¹²⁹Sn in the d5/2–g7/2–s1/2–d3/2–h11/2 shell model with a surface delta force

¹²⁹Sn is modelled as 29 neutrons outside an inert ¹⁰⁰Sn core, in the finite basis of the orbits 1d5/2, 0g7/2, 2s1/2, 1d3/2 and 0h11/2 at ε = 0, 0.2, 2.4, 2.6 and 3 MeV. They interact only through the surface delta force −4πA δ(Ω₁₂), with all radial integrals set to 1 and A = 0.15 MeV. Bound the ground-state energy E, the lowest of 448 levels.

Bounds are rounded outwards (lower ones down, upper ones up). Gaps come from the printed numbers.

Some diagonal elements of the interaction V, in MeV:
s1/2–s1/2, J = 0: −0.15
s1/2–d3/2, J = 1, 2: 0, −0.12
s1/2–h11/2, J = 5, 6: −0.16, 0
d3/2–d3/2, J = 0, 2: −0.30, −0.06
d3/2–h11/2, J = 4…7: 0, −0.06, 0, −0.19
h11/2–h11/2, J = 0, 2, 4, 6, 8, 10: −0.90, −0.22, −0.12, −0.07, −0.05, −0.03
Between J = 0 pairs in d5/2, g7/2, s1/2, d3/2, h11/2, V ≈ [−0.45, −0.52, −0.26, −0.37, −0.64; −0.52, −0.60, −0.30, −0.42, −0.73; −0.26, −0.30, −0.15, −0.21, −0.37; −0.37, −0.42, −0.21, −0.30, −0.52; −0.64, −0.73, −0.37, −0.52, −0.90].

Average over all determinants of (d5/2)⁶ (g7/2)⁸ (s1/2)² (d3/2)⁴ (h11/2)⁹. Pair counts times means of the unrounded V are 15·(−0.0900) for d5/2–d5/2, 48·(−0.0750) for d5/2–g7/2, 12·(−0.0750) for d5/2–s1/2, 24·(−0.0750) for d5/2–d3/2, 54·(−0.0750) for d5/2–h11/2, 28·(−0.0857) for g7/2–g7/2, 16·(−0.0750) for g7/2–s1/2, 32·(−0.0750) for g7/2–d3/2, 72·(−0.0750) for g7/2–h11/2, 1·(−0.1500) for s1/2–s1/2, 8·(−0.0750) for s1/2–d3/2, 18·(−0.0750) for s1/2–h11/2, 6·(−0.1000) for d3/2–d3/2, 36·(−0.0750) for d3/2–h11/2 and 36·(−0.0818) for h11/2–h11/2. With Σε = 43.8, this centroid gives E ≤ 12.36.

H is the sum over 406 pairs of V + (ε₁ + ε₂)/28, whose lowest eigenvalues are at least −2.287 (J = 0⁺), −1.116 (J = 2⁺), −0.624 (J = 4⁺), −0.312 (J = 3⁻) and −0.283 (J = 5⁻). So E ≥ 406·(−2.287) ≥ −928.53. By Sasaki's bound one pair state holds at most (29 − 1)/2 = 14 pairs, so filling the multiplets gives E ≥ 14·(−2.287) + 70·(−1.116) + 126·(−0.624) + 98·(−0.312) + 98·(−0.283) ≥ −247.08.

Minimizing ⟨H⟩ over two-body density matrices that obey necessary conditions gives a lower bound. Coupled to good angular momentum, the matrix has 160 entries. D, Q and G require ⟨O†O⟩ ≥ 0 for O = aa, a†a† and a†a, and T1 and T2 require ⟨O†O + OO†⟩ ≥ 0 for a†a†a† and a†a†a, in blocks labelled by the rank and parity of O. Where a row's optimum clearly violates a block not yet imposed, one is named.
conditions | blocks, largest size | E ≥ | gap | violated eigenvalue | time
D | 17, 9 | −928.18 | 86188% | G(1⁺): −27 | 50 ms
DQ | 34, 9 | 7.71 | 327% | G(1⁺): −0.17 | 0.1 s
DG | 37, 14 | 10.31 | 88% | Q(0⁺): −0.15 | 0.2 s
DQG | 54, 14 | 10.55 | 66% | – | 0.2 s
+T1 | 81, 37 | 10.55 | 66% | – | 1 s
+T2 | 112, 118 | 10.55 | 66% | – | 17 s
From above, Hartree–Fock (0.6 s) gives 12.14 and diagonalization in the better parity sector (203 states, 0.2 s) gives 11.27. So 10.55 ≤ E ≤ 11.27 MeV, with the lower bound from the DQG row, whose own certificate isn't printed. Gaps to that upper bound are shares of 1.09 MeV, the trial state's gain below the centroid.

In the trial state, the DQG certificate's squares make up its gap of 0.72 MeV (G 99%, Q 1%). Of its 20 G blocks, these matter most. Listed, from unrounded values, are the lowest eigenvalue at the DQ optimum, the MeV lost if the block is dropped, its squares' value in the trial state, and the main transitions in its leading square.
block | eigenvalue | loss | value | transitions
(1⁺) | −0.17 | 0.034 | 0.14 | 34% g7/2→d5/2, 30% d5/2→g7/2, 14% g7/2→g7/2
(3⁺) | −0.17 | 0.012 | 0.10 | 22% s1/2→g7/2, 18% g7/2→g7/2, 16% g7/2→d5/2

The orbits' occupations (uncertified), and the number of pairs in the fullest J = 0 state, with I the total spin:
optimum | d5/2 | g7/2 | s1/2 | d3/2 | h11/2 | pairs | ⟨I²⟩
DQ | 5.87 | 7.81 | 1.82 | 3.56 | 9.94 | 3.72 | −79.5
DQG | 5.96 | 7.94 | 1.88 | 3.67 | 9.55 | 2.07 | 0.0
+T1 | 5.96 | 7.94 | 1.88 | 3.67 | 9.55 | 2.07 | 0.0
+T2 | 5.96 | 7.94 | 1.88 | 3.67 | 9.55 | 2.07 | 0.02
Hartree–Fock | 6.00 | 8.00 | 2.00 | 4.00 | 9.00 | 1.00 | 34.6
diagonalization | 5.97 | 7.96 | 1.92 | 3.77 | 9.37 | 1.53 | 35.8
The +T2 optimum is still no state, as an odd number of nucleons has ⟨I²⟩ ≥ 3/4.

The lowest level of each of these spins, with the same H, has these two lower bounds and upper bound:
I | DQG | +T2 | E ≤
1/2 | 10.55 | 10.56 | 11.77
3/2 | 10.56 | 10.58 | 11.59
5/2 | 10.58 | 10.61 | 12.29
7/2 | 10.61 | 10.67 | 12.15
9/2 | 10.65 | 10.74 | 12.05
11/2 | 10.71 | 10.84 | 11.27
13/2 | 10.80 | 10.95 | 12.22
These figures can't order I = 1/2, 3/2, 5/2, 7/2, 9/2 or 13/2 against I = 11/2.